Local-energy lower bounds in the S sector of a bulk trion X⁻ with masses 1.25 : 1 : 3

Particles 1 and 2 are electrons from different bands, with masses 1.25 and 1, and 3 is a hole of mass 3. They move in a continuous medium with parabolic bands and 1/r potentials. With ħ = e²/ε = 1,
H = p₁²/2.5 + p₂²/2 + p₃²/6 − 1/r₁ − 1/r₂ + 1/r₁₂,
where r₁ and r₂ are measured from particle 3 and p₃ = −p₁ − p₂.
The S sector has L = 0 and even parity. Its continuum starts at E∞ = −0.44117647…, the 1s energy of the exciton (1, 3), whose reduced mass is about 0.8824. Bound the bottom E₁ of its spectrum from below without knowing any higher level, with gaps relative to |E∞|.

Bounds and the final range are rounded outwards (lower ends down, upper ends up). Gaps come from the printed numbers.

Barta's inequality. Take φ = exp(−S), which needn't be normalizable. Writing ψ = φf gives ⟨H⟩ = ∫ |φ|² Σᵢ|∇ᵢf|²/(2mᵢ) + ⟨Hφ/φ⟩, so E₁ is at least the infimum of the local energy Hφ/φ = V + Σᵢ(ΔᵢS − |∇ᵢS|²)/(2mᵢ). The poles of the potential V cancel if S's slope in each distance is exactly that pair's reduced mass times its attraction, here (15/17) × 1, 0.75 × 1 and −(5/9) × 1. That gives S₀ = (15/17)r₁ + 0.75r₂ − (5/9)r₁₂ and, with θᵢ the angle at particle i,
Hφ/φ = −1339/1224 + (20/51) cos θ₁ + (5/12) cos θ₂ − (15/68) cos θ₃.
This is least on a straight line, since a stationary triangle would need all three cosines' coefficients to share a strict sign. With particle 1, 2 or 3 in the middle it is −1579/1224, −1639/1224 or −79/1224, so E₁ ≥ −1639/1224. Dropping the repulsion and p₃² gives −1.125, which is better. From above, 126 Hylleraas terms give E₁ ≤ −0.44145.

Cubic corrections. Take S = S₀ + P/(ℓ² + r₁² + r₂²) with ℓ = 3, where the cubic P leaves those slopes unchanged wherever two particles meet. Hφ/φ is concave in P, so the best P solves a convex problem. Its terms were dropped one at a time, always the one least missed on a sample of triangles. The table admits them in the reverse order, and gives the best bound so far:
term added | E₁ ≥ | gap/|E∞|
r₁₂² | −1639/1224 | 2.0
r₁(r₂² − r₁₂²) | −1.292 | 1.9
r₂(r₁² − r₁₂²) | −1.006 | 1.3
r₁³ | −0.998 | 1.3
r₂³ | −0.835 | 0.89
r₁₂³ | −0.816 | 0.85
[r₁r₂(r₁ + r₂ − r₁₂) + r₁₂(r₁² + r₂²)/2] | −0.698 | 0.58
r₁² | −0.695 | 0.57
r₂² | −0.663 | 0.50
r₁₂(r₁² − r₂²) | −0.663 | 0.50
With all the terms, ℓ = 0.5 gives −0.81, ℓ = 1 gives −0.754 and ℓ = 6 gives −0.717.

Certificates. Clearing denominators turns Hφ/φ − E into a polynomial of degree 11, and its Bernstein coefficients are checked to be nonnegative on boxes of size and shape that cover all triangles, however large. With P's coefficients rounded, which can cost a little,
P = 1.2r₁₂² − 0.28r₁(r₂² − r₁₂²) − 0.25r₂(r₁² − r₁₂²) proves E₁ ≥ −1.022;
P = 1.1r₁₂² − 0.28r₁³ − 0.29r₂³ − 0.14r₁(r₂² − r₁₂²) − 0.16r₂(r₁² − r₁₂²) proves E₁ ≥ −0.844;
P = r₁² + 0.95r₂² + 0.83r₁₂² − 0.68r₁³ − 0.67r₂³ − 0.31r₁₂³ − 0.5r₁(r₂² − r₁₂²) − 0.51r₂(r₁² − r₁₂²) + 0.54[r₁r₂(r₁ + r₂ − r₁₂) + r₁₂(r₁² + r₂²)/2] proves E₁ ≥ −0.67. On a few triangles, the local energy of S₀ compares as follows with that for the last P, whose three parts use the unrounded slopes:
r₁, r₂, r₁₂ | Hφ/φ for S₀ | S's three slopes | V | terms linear in S | quadratic term | Hφ/φ
1, 2, 1 | −1.29 | 0.883, 0.509, −0.267 | −0.50 | 0.84 | −0.88 | −0.54
1, 2, 3 | −0.06 | 0.977, 0.648, −0.127 | −1.17 | 1.31 | −0.44 | −0.30
2, 1, 1 | −1.34 | 0.644, 0.746, −0.268 | −0.50 | 0.86 | −0.89 | −0.53
2, 3, 4 | −0.40 | 0.784, 0.372, 0.00217 | −0.583 | 0.355 | −0.418 | −0.646
2, 10, 10 | −0.67 | 0.955, 0.00615, 9.05e-4 | −0.50 | 0.52 | −0.52 | −0.50
3, 4, 5 | −0.53 | 0.651, 0.257, 0.0539 | −0.38 | 0.14 | −0.31 | −0.55
5, 2, 4 | −1.00 | 0.203, 0.723, 0.0326 | −0.450 | 0.477 | −0.402 | −0.375
6, 8, 10 | −0.53 | 0.604, 0.156, 0.0525 | −0.19 | 0.04 | −0.25 | −0.40

What holds the cubic bound down at ℓ = 3. The dual optimum (uncertified) is a distribution over the triangles where Hφ/φ is least. Each row merges nearby triangles and shows the heaviest:
weight | r₁, r₂, r₁₂
53% | 2.20, 2.56, 4.05
21% | infinitely large, as 1.00 : 1.00 : ≈ 0 (flat)
10% | 1.04, 1.04, ≈ 0 (flat)
7% | ≈ 0, 2.22, 2.22 (flat)
5% | 2.42, ≈ 0, 2.42 (flat)
3% | infinitely large, as 1.00 : ≈ 0 : 1.00 (flat)
1% | all others

Higher degrees. Take S = S₀ + P/(ℓ² + r₁² + r₂²)ⁿ, with P of degree 2n + 1 and ℓ from a coarse scan:
n | coefficients | ℓ | E₁ ≥ | gap/|E∞| | seconds
1 | 10 | 3 | −0.663 | 0.50 | 0.6
2 | 40 | 3 | −0.4738 | 0.073 | 4
3 | 98 | 3 | −0.44669 | 0.012 | 30
So −0.44669 ≤ E₁ ≤ −0.44145. The binding energy lies between 0.00027 and 0.00552.